Casimir bounds for Fe₅ as a sulfide-bridged cubane with a dangling site

Sites 1, 2, 3, 4 are Fe²⁺ (s = 2); site 5 is Fe³⁺ (s = 5/2). H = Σ J Sᵢ·Sⱼ over 7 bonds (model values, cm⁻¹):
J = 200 on 4–5
J = 50 on 1–2, 1–3, 1–4, 2–3, 2–4, 3–4
Bound E₀, the lowest of its 3750 energies, by splitting H into solvable pieces.

Bounds are rounded outwards (lower ones down, upper ones up). Gaps, the slack and its shares come from the printed numbers.

If H is a sum of pieces, E₀ is at least the sum of their lowest eigenvalues. S(A) sums the spins on the sites A, so S(A)² = Σ s(s+1) + 2Σ Sᵢ·Sⱼ. Two such spins of sizes a and b, coupled to c (written a ⊗ b → c), have S(A)·S(B) = [c(c+1) − a(a+1) − b(b+1)]/2. Images are under the 6 symmetries generated by (2 3) and (1 2).

Minimizing each bond, E₀ ≥ −6×50×2×(2 + 1) − 200×2×(5/2 + 1) = −3200. That would need S₄·S(1,2,3,5) = −3×6 − 7 = −25, below its minimum −19.

A star is a site with some of its neighbours. A linear program shares the couplings among stars:
  25 S₁·S(2,3) ≥ −25×2×(4 + 1) = −250; likewise S₂·S(1,3) and S₃·S(1,2)
  50 S₄·S(1,5) ≥ −50×2×(9/2 + 1) = −550; likewise S₄·S(2,5) and S₄·S(3,5)
  50 S₄·S₅ ≥ −50×2×(5/2 + 1) = −350
Pairs in several pieces get their full J: 2×25 = 50 on 1–2; 4×50 = 200 on 4–5 (and pairs equivalent by symmetry). So E₀ ≥ −3×250 − 3×550 − 350 = −2750. No weights do better: ⟨Sᵢ·Sⱼ⟩ = −5 on 1–2, 1–3, 2–3; −4 on 1–4, 2–4, 3–4; −7 on 4–5 obeys all such inequalities at this energy. But it makes S(1,2,3,4)² = 24 + 2×(−3×5 − 3×4) = −30, below its minimum 0.

Adding triangles and tetrahedra:
  25 S(1,2,3,4)² ≥ 0
  200 S₄·S₅ ≥ −200×2×(5/2 + 1) = −1400
Subtract the squares' s(s+1) terms, 100×6 = 600. So E₀ ≥ −1400 − 600 = −2000. Bicliques such as S(1,2)·S(3,4) gain nothing.

S(A)², S(B)² and S(A)·S(B) commute, so mixed pieces are solvable too, bonded or not:
  50 S₄·S(1,2,3,5) + (100/9) S(1,2,3,5)² is least at 2 ⊗ 9/2 → 5/2: 50×(−11) + (100/9)×(99/4) = −275
  −(200/9) S₅·S(1,2,3) + (125/9) S(1,2,3)² is least at 5/2 ⊗ 2 → 9/2: −(200/9)×5 + (125/9)×6 = −250/9
  150 S₄·S₅ ≥ −150×2×(5/2 + 1) = −1050
Pairs in several pieces get their full J: 250/9 + 200/9 = 50 on 1–2; 200/9 − 200/9 = 0 on 1–5; 150 + 50 = 200 on 4–5. Subtract the squares' s(s+1) terms, 75×6 + (100/9)×(35/4) = 4925/9. So E₀ ≥ −275 − 250/9 − 1050 − 4925/9 = −1900.

Any state's mean energy bounds E₀ from above. A collinear state with 2, 4 down frustrates 1–3, 2–4 and gives −1000 − 4×200 + 2×200 = −1400. In a coupled state Sᵢ acts as gᵢS(A) (projection theorem), with g = 1 at first. Joining A to B adds the energy K times the product S(A)·S(B), where K = Σ J gᵢgⱼ over the bonds between them:
  S₄ with S₅, 2 ⊗ 5/2 → 1/2: product (0.75 − 6 − 8.75)/2 = −7, K = 200, energy −1400.
  S₁ with S₃, 2 ⊗ 2 → 2: product (6 − 6 − 6)/2 = −3, K = 50, energy −150; g scales by 1/2 and 1/2.
  S(1,3) with S₂, 2 ⊗ 2 → 0: product (0 − 6 − 6)/2 = −6, K = 2×50×(1/2) = 50, energy −300.
So E₀ ≤ −1400 − 150 − 300 = −1850, with S = 1/2 carried by S(4,5).

method | certified E₀ | relative gap to −1861.2
7 bonds | ≥ −3200.0 | 72%
+ 23 stars | ≥ −2750.0 | 48%
+ 5 triangles and tetrahedra | ≥ −2000.0 | 7.5%
+ 3 bicliques | ≥ −2000.0 | 7.5%
3 pieces as above | ≥ −1900.0 | 2.1%
SDP, ⟨O†O⟩ ≥ 0 for O linear in the spins (4 moments, <0.1 s) | ≥ −2049.2 | 10%
SDP, O quadratic (20 moments, <0.1 s) | ≥ −1866.3 | 0.27%
collinear | ≤ −1400.0 | 25%
coupled | ≤ −1850.0 | 0.60%
diagonalization (blocks ≤ 76, <0.1 s) | −1861.3 to −1861.2 | 0

Uncertified ⟨Sᵢ·Sⱼ⟩, averaged over images, in one of the degenerate ground states (coupled state in brackets): −2.67 (−3.00) on 1–2, −0.56 (0.00) on 1–4, −6.89 (−7.00) on 4–5. The last split's slack, −1861.2 + 1900 = 38.8, divides among its pieces by how far their means in that state (from unrounded correlations) exceed their minima:
piece | mean | minimum | share with images
150 S₄·S₅ | −1032.9 | −1050 | 44%
50 S₄·S(1,2,3,5) + (100/9) S(1,2,3,5)² | −263 | −275 | 31%
−(200/9) S₅·S(1,2,3) + (125/9) S(1,2,3)² | −18.2 | −250/9 | 25%

Diagonalization finds S = 3/2 for the ground state, not the coupled state's 1/2. It puts other total spins, led by 1/2, above −1850.1, so at least 11.1 cm⁻¹ higher.